A spin glass with local fields on the square lattice, repeating every 20 sites

The infinite square lattice consists of the integer points (x, y), with metric R² = x² + y². Spins σ = ±1 have H = −Σ J σσ′ − Σ η σ, with bonds on the pairs at R² = 1. The couplings have periods (5,0) and (0,4). Counting x from 0 along each row, the rows y = 0 to 3 of a cell are abcde, fghij, klmno, pqrst. Two letters name a bond, which may cross into the next cell. Unless listed, J = 1 and η = 0.

Sample 1: J = −1 on ch, ds, ko, lm, rs; η = −1 on c, l, m, n, q; η = 1 on e, f, h, k, r, t; η = 2 on g.
Sample 2: J = −1 on bg, bq, cd, di, hi; η = −1 on e, g; η = −2 on h; η = 2 on c, t.
Sample 3: J = −1 on ab, fk, in, ns; η = −1 on e, o; η = 1 on f; η = −2 on m, s; η = 2 on k.
Sample 4: J = −1 on bg, ij, ns; η = −1 on e; η = 1 on p, r; η = 2 on a, f.

Bound each sample's ground-state energy per cell, E₀, over all configurations of the infinite lattice.

Per cell, E = −S + 2W, where S is the sum of the strengths |J| and |η|, and W is that sum over the broken (positive) terms. A loop with a negative product of J, or a path [a…b] with a negative product of J and its two end fields, must break one of these terms. If such loops and paths are weighted so that those through each term add to at most its strength, their total weight is at most W. Those tried here repeat no letter, paths have at most 6 terms, and loops must close in the infinite lattice.

Sample 1 has S = 53. Its shortest candidates have 3 terms ([cr], [gl], [hm], [kl], [lm], [mr], [qr]), and the best weights give W ≥ 3. Breaking hm, l, r in every cell (a single letter is a field) would pay for these, but gives bchg no break. Allowing up to 4, 5, 6 terms (38, 103, 293 candidates) gives 9, 19/2, 10.
The certificate puts weight 1 on [gl], [hm], cdih, dets, fjok, lmrq, [cbg], [kpq], [ejin], [rsnot]. So E₀ ≥ −53 + 2·10 = −33.
Setting σ = +1 on the whole cell breaks ch, ds, ko, lm, rs, c, l, m, n, q, so W = 10 and E₀ = −33. The shortest loops and paths proved 30% of W. A ground state can break terms with spare strength only at zero density, and here these are ab, ae, af, ap, bq, cr, fg, gh, kl, mn, pt, f.

Sample 2 has S = 48. Its shortest candidates have 3 terms ([ch], [et]), and the best weights give W ≥ 2. Breaking ch, et in every cell would pay for these, but gives abgf no break. Allowing up to 4, 5 terms (11, 22 candidates) gives 6, 7.
The certificate puts weight 1 on [ch], [et], abgf, bcrq, deji, hinm, [cdst]. So E₀ ≥ −48 + 2·7 = −34.
Setting σ = +1 only on b, c breaks ab, ch, cr, di, hi, t, so W = 7 and E₀ = −34. The shortest loops and paths proved 29% of W. Strength is spare on ae, ap, fj, fk, gh, gl, jo, kl, ko, kp, lm, lq, mr, no, ns, ot, pq, pt, rs, g, h.

Sample 3 has S = 49. Its shortest candidates have 3 terms ([fk], [ko]), and the best weights give W ≥ 2. Breaking fk, ko in every cell would pay for these, but gives abgf no break. Allowing up to 4, 5 terms (16, 26 candidates) gives 6, 7.
The certificate puts weight 1 on [ko], abqp, fglk, ijon, mnsr, [eaf], [kpts]. So E₀ ≥ −49 + 2·7 = −35.
Setting σ = +1 only on k breaks ab, in, kl, ko, kp, ns, f, so W = 7 and E₀ = −35. The shortest loops and paths proved 29% of W. Strength is spare on bc, bg, cd, ch, cr, de, di, ds, ej, et, fj, gh, hi, hm, lm, lq, ot, qr, m, s.

Sample 4 has S = 47. Its shortest candidate has 3 terms ([ae]), and the best weights give W ≥ 1. Breaking ae in every cell would pay for it, but gives abgf no break. Allowing up to 4 terms (11 candidates) gives 4.
The certificate puts weight 1 on [ae], bchg, ijon, mnsr. So E₀ ≥ −47 + 2·4 = −39.
Setting σ = +1 on the whole cell breaks bg, ij, ns, e, so W = 4 and E₀ = −39. The shortest loops and paths proved 25% of W.

All this took 0.3 s, with the cell's loops and paths already listed.